A waveguide of width 3 with two bulges

x | 0 | 2 | 6 | 12 | 15 | 19 | 22 | 25
ceiling | 3 | 5 | 4 | 6 | 3 | 0 | 1 | −1
floor | 0 | 0 | 1 | 0 | 0 | −1 | −2 | −4

Two hard walls run straight between these heights, and level beyond them. Bound the eigenvalues λₙ of −∇² below the continuum.

Bounds are rounded outwards (lower ones down, upper ones up), and all levels with the potential V are rounded down. Gaps and percentages come from the printed numbers.

The continuum's edge is π²/9 = 1.096623. A cross-section of width w costs at least V = π²/w², so the lowest level of −f″ + Vf is a lower bound. Trial states f(x) times the local transverse ground state instead see W = V + (π²(a² + ab + b²)/3 + (a − b)²/4)/w², where a and b are the floor's and ceiling's slopes. So every level of −f″ + Wf is an upper bound (Born–Huang).

x | w | a, b | Ww²
0 to 2 | 3 to 5 | 0, 1 | 4π²/3 + 1/4 = 13.41
2 to 6 | 5 to 3 | 1/4, −1/4 | 49π²/48 + 1/16 = 10.14
6 to 12 | 3 to 6 | −1/6, 1/3 | 37π²/36 + 1/16 = 10.21
12 to 15 | 6 to 3 | 0, −1 | 4π²/3 + 1/4 = 13.41
15 to 19 | 3 to 1 | −1/4, −3/4 | 61π²/48 + 1/16 = 12.61
19 to 22 | 1 to 3 | −1/3, 1/3 | 28π²/27 + 1/9 = 10.35
22 to 25 | 3 | −2/3, −2/3 | 13π²/9 = 14.26

At the energy edge − κ², the solution that decays on the left starts with f′/f = κ. By Sturm, a level lies lower exactly if f has a node or ends with f′/f < −κ. In unit steps, integrate with each step's least V at κ = 0.81, and with its largest W at κ = 0.69. The integration carries unrounded values.

to x | w there | least V | f′/f | largest W | f′/f
1 | 4 | 0.617 | 0.553 | 1.490 | 0.890
2 | 5 | 0.395 | 0.324 | 0.838 | 0.597
3 | 9/2 | 0.395 | 0.209 | 0.501 | 0.291
4 | 4 | 0.487 | 0.212 | 0.634 | 0.236
5 | 7/2 | 0.617 | 0.315 | 0.828 | 0.352
6 | 3 | 0.806 | 0.501 | 1.126 | 0.604
7 | 7/2 | 0.806 | 0.571 | 1.134 | 0.688
8 | 4 | 0.617 | 0.479 | 0.833 | 0.540
9 | 9/2 | 0.487 | 0.357 | 0.638 | 0.362
10 | 5 | 0.395 | 0.228 | 0.504 | 0.175
11 | 11/2 | 0.326 | 0.088 | 0.408 | −0.045
12 | 6 | 0.274 | −0.081 | 0.337 | −0.377
13 | 5 | 0.274 | −0.281 | 0.536 | −0.758
14 | 4 | 0.395 | −0.458 | 0.838 | −1.894
15 | 3 | 0.617 | −0.513 | 1.490 | node
16 | 5/2 | 1.097 | 0.051 | 2.017 | –
17 | 2 | 1.579 | 0.860 | 3.151 | –
18 | 3/2 | 2.467 | 1.383 | 5.602 | –
19 | 1 | 4.386 | 1.973 | 12.605 | –
20 | 5/3 | 3.553 | 1.770 | 10.346 | –
21 | 7/3 | 1.813 | 1.218 | 3.725 | –
22 | 3 | 1.097 | 0.877 | 1.900 | –
23 | 3 | 1.097 | 0.823 | 1.584 | –
24 | 3 | 1.097 | 0.813 | 1.584 | –
25 | 3 | 1.097 | 0.811 | 1.584 | –

The first ends above −0.81 with no node, so no level is below 0.4405. The second has a node, so λ₁ ≤ 0.6206. These and finer steps give these levels, where with V only the first is a bound:

step | levels with V | with W
1 | 0.4479, 0.6189, 0.7861, 1.0322 | 0.6107, 0.8716, 1.0679
1/4 | 0.4821, 0.6733, 0.8475, 1.09468 | 0.5577, 0.7821, 0.9772
1/32 | 0.4936, 0.6917, 0.8675 | 0.5445, 0.7600, 0.9539

Cutting off a lead 1.5 widths down with a Robin wall of coefficient κ leaves a tail that costs at least its threshold minus κ². So λₙ is at least the smaller of that and the cut region's n-th level, which finite elements bound by Lehmann–Goerisch. The same functions, with tails that decay at the rate κ, give upper bounds. Binding is the edge minus the upper bound.

n | κ | lower | upper | binding/edge | gap/binding
1 | 0.7523 | 0.530466 | 0.530467 | 51.6% | 0.00018%
2 | 0.5957 | 0.741632 | 0.741635 | 32.4% | 0.00085%
3 | 0.4114 | 0.927270 | 0.927272 | 15.4% | 0.0012%

Neumann cuts at x = 0 and 25 leave level 4 at or above 1.169, so exactly three levels lie below the edge. Of the binding energies of the first three, in steps of 1/32, V gives 107%, 114% and 135%, and W gives 98%, 95% and 84%.